Effective mass along ∇z from the ground state's density, in a tetragonal lattice with space group P4/nnc

In the infinite continuum, H = −∇² + (∇²√ρ)/√ρ has ground state √ρ, where

ρ = 1 + 0.4 C₁ + 0.2 C₂
C₁ = sin x sin z + sin y sin z
C₂ = sin 2x cos y sin 2z − cos x sin 2y sin 2z

The coordinates are the phases of the reciprocal basis vectors, in which ∇² = ∂x² + ∂y² + 1.5∂z². For small k along ∇z the lowest band is φ|k|². Bound φ = m/m*, which is also a mean-field condensate's superfluid fraction at this density.

Bounds are rounded outwards (lower ones down, upper ones up). Percentages come from the printed numbers.

For periodic u, the state √ρ exp(iκ(z + u)) has energy κ²J, where J = ⟨ρ|∇(z + u)|²⟩ is a mean over the cell. The best u is exact to order κ², so φ = min J/1.5. Subdividing the cell proves 0.19 ≤ ρ ≤ 1.81, so φ ≥ 0.19. By Cauchy–Schwarz, any conserved current also gives a lower bound. A uniform one gives φ ≥ 1/⟨1/ρ⟩ ≥ 0.88, and straight streamlines (Leggett) the mean of each line's harmonic mean, φ ≥ 0.89. At fixed z, ρ averages to 1, so no u(z) improves on φ ≤ 1.

Any u has a residual r = ∇·ρ∇(z + u), and correcting it would lower J by exactly ⟨r (−∇·ρ∇)⁻¹ r⟩. Replacing ρ there by its extremes puts the minimum between J − R/0.19 and J − R/1.81, where R = ⟨r (−∇²)⁻¹ r⟩. These 14 waves are needed, with −∇²f = tf:

wave | t | mean square
f₁ = sin x cos z + sin y cos z | 2.5 | 1/2
f₂ = sin 2x cos y cos 2z − cos x sin 2y cos 2z | 11 | 1/4
f₃ = sin 2z | 6 | 1/2
f₄ = sin x sin y sin 2z | 8 | 1/8
f₅ = cos 2x sin 2z + cos 2y sin 2z | 10 | 1/2
f₆ = cos 3x cos y sin z − cos x cos 3y sin z | 11.5 | 1/4
f₇ = cos 3x cos y sin 3z − cos x cos 3y sin 3z | 23.5 | 1/4
f₈ = sin 4z | 24 | 1/2
f₉ = sin x sin y sin 4z | 26 | 1/8
f₁₀ = cos 2x sin 4z + cos 2y sin 4z | 28 | 1/2
f₁₁ = sin 3x sin y sin 4z + sin x sin 3y sin 4z | 34 | 1/4
f₁₂ = cos 4x sin 4z + cos 4y sin 4z | 40 | 1/2
f₁₃ = sin 3x sin 3y sin 4z | 42 | 1/8
f₁₄ = cos 4x cos 2y sin 4z + cos 2x cos 4y sin 4z | 44 | 1/4

∇z·∇C₁ = 1.5 f₁ and ∇z·∇C₂ = 3 f₂. So u = 0 has r = 0.6 f₁ + 0.6 f₂ and R = 0.6²×(1/2)/2.5 + 0.6²×(1/4)/11 ≈ 0.08018, giving 0.718 ≤ φ ≤ 0.971, which gains nothing from below. Next vary u in f₁ and f₂.

−∇·(C₁∇f₁) = (3/2) f₃ + 4 f₄ − (5/4) f₅
−∇·(C₂∇f₁) = −(3/8) f₆ − (15/8) f₇
−∇·(C₁∇f₂) = (5/2) f₆ − 4 f₇
−∇·(C₂∇f₂) = 3 f₈ − (13/4) f₉ + (7/4) f₁₀ − (17/4) f₁₁ − (5/2) f₁₂ − (21/4) f₁₃ − (11/4) f₁₄

With coefficients c₁ and c₂, J = 1.5 − 0.6 c₁ − 0.3 c₂ + 1.25 c₁² + 2.75 c₂². Near its minimum, u = 0.24 f₁ + 0.05 f₂ has J ≈ 1.4199 and
r = 0.05 f₂ − 0.144 f₃ − 0.384 f₄ + 0.12 f₅ − 0.032 f₆ + 0.17 f₇ − 0.03 f₈ + 0.0325 f₉ − 0.0175 f₁₀ + 0.0425 f₁₁ + 0.025 f₁₂ + 0.0525 f₁₃ + 0.0275 f₁₄.
Then R ≈ 0.00520 (its largest parts being 44% from f₄, 33% from f₃ and 14% from f₅), so 0.928 ≤ φ ≤ 0.945. The best u has the symmetry of ∇z·∇ρ, and all such waves up to a cutoff give:

symmetrized waves in u | J/1.5 ≤ | φ ≥ | φ ≤ | width/(1 − φ) | time
8 with t ≤ 11 | 0.9431 | 0.9394 | 0.9428 | 5.9% | 1 ms
18 with t ≤ 19 | 0.9427 | 0.9407 | 0.9425 | 3.1% | 6 ms
40 with t ≤ 32 | 0.94226 | 0.94200 | 0.94223 | 0.40% | 2 ms
90 with t ≤ 56 | 0.942205 | 0.942179 | 0.942202 | 0.040% | 2 ms
201 with t ≤ 96 | 0.94219855 | 0.94219781 | 0.94219847 | 0.0011% | 14 ms

So 1.06134750 ≤ m*/m ≤ 1.06134826. Second order in ρ − 1 gives 1 − 0.08018/1.5, which is provably too high, by about 7.5% of 1 − φ. Along ∇x, φ lies in [0.9807, 0.9808], so that direction is lighter.

Changing the modulation gives:

ρ | second order | certified φ
1 + 0.2 C₁ + 0.1 C₂ | 0.9866 | [0.9864, 0.9865]
1 + 0.2 C₂ | 0.9945 | [0.9944, 0.9945]
1 + 0.4 C₁ | 0.9520 | [0.9479, 0.9480]